Saturation field of competing exchange on the frustrated bilayer triangular lattice, J = (1, 1, −2)

Spins 1/2 sit on the infinite frustrated bilayer triangular lattice. Its 2D cell has two sites (A1, A2), and A1(1,0) is A1 shifted by (1,0) cells. Each cell's 13 bonds form three symmetry classes:
class 1, J₁ = 1: A1–A1(1,0), A1–A1(0,1), A1–A1(1,−1), A2–A2(1,0), A2–A2(0,1), A2–A2(1,−1) (in a layer, making separate nets)
class 2, J₂ = 1: A1–A2 (rungs, making dimers)
class 3, J₃ = −2: A1–A2(1,0), A1–A2(−1,0), A1–A2(0,1), A1–A2(0,−1), A1–A2(1,−1), A1–A2(−1,1) (diagonals between the layers, making a connected net)
H = Σ J Sᵢ·Sⱼ − h Σ Sᶻᵢ counts each bond once, with ħ = 1. Bound h*, the least h at which the fully polarized state is a ground state.

Bounds are rounded outwards (lower ones down, upper ones up), and a tiny safety margin can shift even round values. Gaps come from the printed bounds.

Let p₁, p₂, p₃ average the singlet projector Π = 1/4 − S·S by class, and n average ν = 1/2 − Sᶻ. A cell's energy exceeds the polarized state's by −6p₁ − p₂ + 12p₃ + 2hn. Since 0 ≤ Πᵢⱼ ≤ νᵢ + νⱼ, and the antiferromagnetic couplings sum to 7 at A1, h* ≤ 7.

Give a magnon, or one flipped spin, the amplitudes u = 1, −1 on A1, A2, changing sign with each step along the second axis. A bond's Π is then (Δu)²/2, and by class Σ(Δu)² is 4 × 2² = 16, 4 and 2 × 2² = 8. So h* ≥ (16 + 4 − 2 × 8)/(2 × 2) = 1.

This optimized state lies below the polarized one for h under its entry, by interval arithmetic.
state | h* ≥
one magnon, with Bloch phases (120°, −120°) per cell | 2.500
A search for compact bound states of two, three or four magnons found none that beats one magnon.

Spread the coefficients of −6p₁ − p₂ + 12p₃ + 2hn over a cluster to make an operator W, perhaps with added terms whose weights cancel over equivalent places. If W ≥ 0, then summing its symmetry copies shows that no state lies below the polarized one, so h* ≤ h. Here are two of 36 clusters tried with tuned weights, each the best trade-off of bound and simplicity in its size range:
I, a 5-site simplex: A1, A2, A1(1,0), A2(1,0), A2(0,1)
II, a 6-site simplex with one of its 18 neighbours: A1, A2, A1(1,0), A1(0,1), A2(1,0), A2(0,1), A1(−1,1)
The table has the best h at which a search by Newton's method certified each, to 0.001, with the number of free weights in brackets.
cluster | sites | equal weights | tuned weights | added pair terms | added three-site terms | gap relative to 2.500 | seconds
I | 5 | 4.889 | 2.755 (5) | 2.702 (11) | 2.596 (24) | 3.8% | 1
II | 7 | 3.320 | 2.506 (12) | 2.502 (28) | 2.501 (83) | 0.040% | 3

At h = 2.51, number the sites of II from 1 to 7 and share out these weights evenly:
Π, class 1, total −6: −1.319 over 1–3, 3–4; −0.762 over 1–4; −1.164 over 1–7, 4–7; −1.264 over 2–5, 5–6; −1.491 over 2–6
Π, class 2, total −1: −0.783 over 1–2, 4–6; −0.217 over 3–5
Π, class 3, total 12: 2.61 over 1–5, 4–5; 3.763 over 1–6, 2–4; 2.865 over 2–3, 3–6; 2.762 over 2–7, 6–7
ν, total 5.02: 2.096 over 1, 4; 1.746 over 2, 6; 0.474 over 3; 0.506 over 5; 0.198 over 7
With 1 to 6 flipped spins, W's lowest levels are 0.0011, 0.0016, 0.0024, 0.51, 1.6, 3.1, and no other sector of flipped spins goes below the least of them. Interval Cholesky factorization proves W ≥ 0.0011 outside the polarized state, where it vanishes, so h* ≤ 2.51. The table's 2.506 comes from a separate certificate at that h, with the weights tuned to seven decimals.

The best upper bound is the table's entry for II with added three-site terms, whose certificate isn't printed. So 2.500 ≤ h* ≤ 2.501. The two sides are only 0.001 apart.